Intermediate Hamiltonians for the Pöschl–Teller well

In the continuum in three dimensions, H = −∇² + V(r) (ħ = 1, mass ½), with V(r) = −110 sech²(r). Bound the lowest level E with ℓ = 0 and with ℓ = 1, by splitting off a solvable Coulomb Hamiltonian H₀ and projecting the rest on N functions. Errors, in brackets, are relative to the binding energy.

Bounds are rounded outwards (lower ones down, upper ones up), and the Sturmians' κ and Z in the safe direction. Errors come from the printed numbers.

Write H = H₀ + W with W > 0. By Cauchy–Schwarz, W ≥ Σ|i⟩(B⁻¹)ᵢⱼ⟨j| for any N functions, where Bᵢⱼ = ⟨i|1/W|j⟩. Bazley takes H₀'s lowest eigenstates, so the levels are bounded below by those of an N×N matrix, but capped at the first level of H₀ that is left out. Ritz's upper bound uses ⟨i|W|j⟩ in place of B⁻¹. Integrals and eigenvalues are enclosed in interval arithmetic, and errors are measured from the middle of a validated node count's interval. The tables give that matrix's lowest eigenvalue, the cap, and the resulting bounds.

For ℓ = 0, −81.0000001 < E < −80.9999999, and the next level is between −49.01 and −48.99. The base potential −53/r leaves W = 53/r − 110 sech²(r). H₀'s levels begin −702.25, −2809/16 and −2809/36, and its first two reduced radial functions are r e^(−53r/2) and (1 − 53r/4)r e^(−53r/4). In the first, ⟨1/W⟩ ≈ 0.0012753628, whose inverse 784.091 replaces ⟨W⟩ ≈ 1294.97. For N = 2, with normalized functions, B ≈ [[0.001275363, −0.0006596126], [−0.0006596126, 0.009581584]] and B⁻¹ ≈ [[813.038, 55.9710], [55.9710, 108.220]].
N | matrix's lowest | cap | lower | Ritz | lower, next level
1 | 81.8 | −2809/16 | −175.6 (117%) | 593 (832%) | −176 (259%)
2 | −83.47 | −2809/36 | −83.5 (3.1%) | −60.4 (25%) | −78.1 (59%)
3 | −81.809 | −2809/64 | −81.81 (1.0%) | −80.66 (0.42%) | −58.0 (18%)
4 | −81.576 | −28.09 | −81.58 (0.72%) | −80.71 (0.36%) | −54.6 (11%)
6 | −81.533 | −2809/196 | −81.54 (0.67%) | −80.72 (0.35%) | −52.1 (6.3%)
The cap sets the lower bound on E at N = 1.

The deeper base −120/r, tuned for N = 6, has the levels −3600, −900 and −400. In its lowest state, ⟨1/W⟩ ≈ 0.000214939, whose inverse 4652.48 replaces ⟨W⟩ ≈ 7090.09. For N = 2, with normalized functions, B ≈ [[0.000214939, −0.0000843903], [−0.0000843903, 0.000932536]] and B⁻¹ ≈ [[4823.88, 436.539], [436.539, 1111.85]].
N | matrix's lowest | cap | lower | Ritz | lower, next level
1 | 1052.5 | −900 | −900 (1010%) | 3491 (4410%) | −900 (1740%)
2 | 49.6 | −400 | −400 (394%) | 117 (244%) | −400 (716%)
3 | −61.62 | −225 | −225 (178%) | −50.1 (38%) | −225 (359%)
4 | −79.98 | −144 | −144.0 (78%) | −78.2 (3.5%) | −144.0 (194%)
6 | −81.187 | −3600/49 | −81.19 (0.23%) | −80.87 (0.16%) | −73.5 (50%)
The cap sets the lower bound on E at N = 1, 2, 3 and 4.

Bound Coulomb states are not complete, but the Sturmians Sₙ, which are r e^(−κr) times Laguerre polynomials orthonormal in the weight 1/r, are. With a base −Z/r, they make H₀ + κ² diagonal, with entries 2κ(n + 1) − Z for n = 0, 1, …. Projecting W on Sₙ/r then proves E ≥ −κ² if that diagonal plus B⁻¹ is positive, and no omitted entry is negative. Any Z ≥ 50 keeps W positive, and Z is taken about as large as the omitted entries allow. The Ritz column uses its own κ, at which −κ² is its result. For N = 1, κ = 13.25 and Z = 53 give the entries −26.5 and 0, and B⁻¹ ≈ 43.9555 lifts the first to 17. For N = 2, κ = 9.026 and Z = 54.1 give the entries −36.048, −17.996 and 0.056. Then B ≈ [[0.02483027, −0.006856441], [−0.006856441, 0.03940405]], and the sum [[6.25815, 7.36142], [7.36142, 8.66301]] has determinant 0.024.
N | κ | Z | lower | Sturmian Ritz | time
1 | 13.25 | 53 | −175.6 (117%) | −51.9 (36%) | 0.1 s
2 | 9.026 | 54.1 | −81.47 (0.58%) | −75.1 (7.3%) | 0.3 s
3 | 9.0012 | 72 | −81.022 (0.027%) | −80.62 (0.47%) | 0.5 s
4 | 9.00013 | 90 | −81.0024 (0.0030%) | −80.974 (0.032%) | 0.6 s
6 | 9.0000011 | 126 | −81.000020 (0.000025%) | −80.99928 (0.00089%) | 1.1 s
From below, three Sturmians beat the best result with six bound states.

For ℓ = 1, −63.3716355 < E < −63.3716354, and the next level is between −35.42 and −35.41. With the base −53/r, H₀'s levels begin −2809/16, −2809/36 and −2809/64, and its first two reduced radial functions are r²e^(−53r/4) and (1 − 53r/12)r²e^(−53r/6). In the first, ⟨1/W⟩ ≈ 0.00699761, whose inverse 142.906 replaces ⟨W⟩ ≈ 245.591. For N = 2, with normalized functions, B ≈ [[0.00699761, −0.00689681], [−0.00689681, 0.0632741]] and B⁻¹ ≈ [[160.106, 17.4514], [17.4514, 17.7064]].
N | matrix's lowest | cap | lower | Ritz | lower, next level
1 | −32.66 | −2809/36 | −78.1 (23%) | 71 (212%) | −78.1 (121%)
2 | −66.31 | −2809/64 | −66.4 (4.8%) | −61.5 (3.0%) | −43.9 (24%)
3 | −65.14 | −28.09 | −65.2 (2.9%) | −62.70 (1.1%) | −36.6 (3.3%)
4 | −64.59 | −2809/144 | −64.6 (1.9%) | −62.99 (0.60%) | −36.5 (3.1%)
6 | −64.203 | −2809/256 | −64.21 (1.3%) | −63.15 (0.35%) | −36.5 (3.1%)
The cap sets the lower bound on E at N = 1.

The deeper base −110/r, tuned for N = 6, has the levels −756.25, −3025/9 and −3025/16. In its lowest state, ⟨1/W⟩ ≈ 0.000927735, whose inverse 1077.89 replaces ⟨W⟩ ≈ 1403.58. For N = 2, with normalized functions, B ≈ [[0.000927735, −0.000385219], [−0.000385219, 0.00273837]] and B⁻¹ ≈ [[1144.76, 161.039], [161.039, 387.835]].
N | matrix's lowest | cap | lower | Ritz | lower, next level
1 | 321.6 | −3025/9 | −337 (432%) | 648 (1120%) | −337 (852%)
2 | −12.88 | −3025/16 | −190 (200%) | 14.9 (124%) | −190 (436%)
3 | −59.24 | −121 | −121.0 (91%) | −55.1 (13%) | −121.0 (242%)
4 | −63.3715510 | −3025/36 | −84.1 (33%) | −63.3659 (0.0091%) | −84.1 (137%)
6 | −63.37276 | −3025/64 | −63.3728 (0.0018%) | −63.3704 (0.0019%) | −47.3 (34%)
The cap sets the lower bound on E at N = 1, 2, 3 and 4.

With Sturmians, the entries are 2κ(n + 2) − Z. For N = 1, κ = 8.84 and Z = 53 give the entries −17.64 and 0.04, and B⁻¹ ≈ 25.6694 lifts the first to 8.0. For N = 2, κ = 7.971 and Z = 63 give the entries −31.116, −15.174 and 0.768. Then B ≈ [[0.0285367, −0.00958533], [−0.00958533, 0.0403682]], and the sum [[6.96374, 9.04194], [9.04194, 11.7450]] has determinant 0.032.
N | κ | Z | lower | Sturmian Ritz | time
1 | 8.84 | 53 | −78.2 (23%) | −47.6 (25%) | 90 ms
2 | 7.971 | 63 | −63.54 (0.27%) | −61.6 (2.8%) | 0.3 s
3 | 7.962 | 79 | −63.394 (0.035%) | −63.280 (0.14%) | 0.5 s
4 | 7.96077 | 95 | −63.3739 (0.0036%) | −63.324 (0.075%) | 0.6 s
6 | 7.9606348 | 127 | −63.371707 (0.00011%) | −63.37086 (0.0012%) | 1.2 s
From below, six Sturmians beat the best result with six bound states.